Shooting with a truncated series for a quadratic-plus-quartic potential in two dimensions

(a) A particle in two dimensions has H = −∇² + V with V = r⁴/20 + r²/2 (ħ²/2m = 1). E₀ is its lowest energy. Enclose E₀ with a few terms of a Taylor series.
(b) As in (a), with V = r⁴/2 + r²/2.
(c) As in (a), with V = 2r⁴ + r²/2.

Bounds are rounded outwards (lower ones down, upper ones up). Gaps and percentages come from the rounded numbers as printed.

(a) The ground state has no node, so work among radial states. Here ∇²ψ = ψ″ + ψ′/r, with weight r.

Solve (H − E)Pφ = 0 by a series P = Σcₙrⁿ with c₀ = 1, and cut it off, leaving (H − E)Pφ = Rφ. If P > 0 and R ≥ 0, Barta's inequality gives E₀ ≥ E. If R ≤ 0 up to a first zero of P, then Pφ cut off there is a trial state, and E₀ ≤ E.

With E = 3/2 and φ = e^(−r²/2), n²cₙ = (2n − 7/2)cₙ₋₂ − (1/2)cₙ₋₄ + (1/20)cₙ₋₆. So c₂ = (1/2)/4 = 1/8 and c₄ = (9/16 − 1/2)/16 = 1/256. Stopping there,
  P = r⁴/256 + r²/8 + 1 > 0
  R = r⁸/5120 + 11r⁶/2560 + 53r⁴/2560 ≥ 0
so E₀ ≥ 3/2 = 1.5.

With E = 8/5 and φ = e^(−r²/2), n²cₙ = (2n − 18/5)cₙ₋₂ − (1/2)cₙ₋₄ + (1/20)cₙ₋₆. So c₂ = (2/5)/4 = 1/10, c₄ = (11/25 − 1/2)/16 = −3/800 and c₆ = (−63/2000 − 1/20 + 1/20)/36 = −7/8000. Stopping there,
  P(5) = 1 + 5/2 − 75/32 − 875/64 < 0
  −R = 7r¹⁰/160000 − r⁸/4000 + 159r⁶/40000 = (7/160000)r⁶(r² − 20/7)² + 1013r⁶/280000 ≥ 0 up to r = 5
so E₀ ≤ 8/5 = 1.6.

So 1.500 ≤ E₀ ≤ 1.600, a gap of 6.4% of the zero-point energy. Numerically (uncertified) E₀ ≈ 1.5742. On the same scale the lower bound misses it by 4.7%, and the upper by 1.6%.

(b) With E = 2 and φ = e^(−3r²/4), n²cₙ = (3n − 5)cₙ₋₂ − (7/4)cₙ₋₄ + (1/2)cₙ₋₆. So c₂ = 1/4 and c₄ = (7/4 − 7/4)/16 = 0. Stopping there,
  P = r²/4 + 1 > 0
  R = r⁶/8 + r⁴/16 ≥ 0
so E₀ ≥ 2.

With E = 7/3 and φ = e^(−3r²/4), n²cₙ = (3n − 16/3)cₙ₋₂ − (7/4)cₙ₋₄ + (1/2)cₙ₋₆. So c₂ = (2/3)/4 = 1/6, c₄ = (10/9 − 7/4)/16 = −23/576 and c₆ = (−437/864 − 7/24 + 1/2)/36 = −257/31104. Stopping there,
  P(3) = 1 + 3/2 − 207/64 − 771/128 < 0
  −R = 257r¹⁰/62208 + 685r⁸/124416 + 191r⁶/186624 ≥ 0 up to r = 3
so E₀ ≤ 7/3 < 2.34.

So 2.00 ≤ E₀ ≤ 2.34, a gap of 15% of the zero-point energy. Numerically (uncertified) E₀ ≈ 2.249. On the same scale the lower bound misses it by 11%, and the upper by 4.0%.

(c) With E = 3 and φ = e^(−3r²/4), n²cₙ = (3n − 6)cₙ₋₂ − (7/4)cₙ₋₄ + 2cₙ₋₆. So c₂ = 0/4 = 0, c₄ = (−7/4)/16 = −7/64 and c₆ = (−21/16 + 2)/36 = 11/576. Stopping there,
  P = 11r⁶/576 − 7r⁴/64 + 1 = (r² − 4)²(11r²/576 + 25/576) + r²/24 + 11/36 > 0
  R = 11r¹⁰/288 − 581r⁸/2304 + 137r⁶/256 = (11/288)r⁶(r² − 581/176)² + 96455r⁶/811008 ≥ 0
so E₀ ≥ 3.

With E = 10/3 and φ = e^(−5r²/4), n²cₙ = (5n − 25/3)cₙ₋₂ − (23/4)cₙ₋₄ + 2cₙ₋₆. So c₂ = (5/3)/4 = 5/12, c₄ = (175/36 − 23/4)/16 = −1/18 and c₆ = (−65/54 − 115/48 + 2)/36 = −691/15552. Stopping there,
  P(2) = 1 + 5/3 − 8/9 − 691/243 < 0
  −R = 691r¹⁰/7776 − 8981r⁸/62208 + 11861r⁶/46656 = (691/7776)r⁶(r² − 1)² + 2075r⁸/62208 + 7715r⁶/46656 ≥ 0 up to r = 2
so E₀ ≤ 10/3 < 3.34.

So 3.00 ≤ E₀ ≤ 3.34, a gap of 11% of the zero-point energy. Numerically (uncertified) E₀ ≈ 3.207. On the same scale the lower bound misses it by 6.5%, and the upper by 4.1%.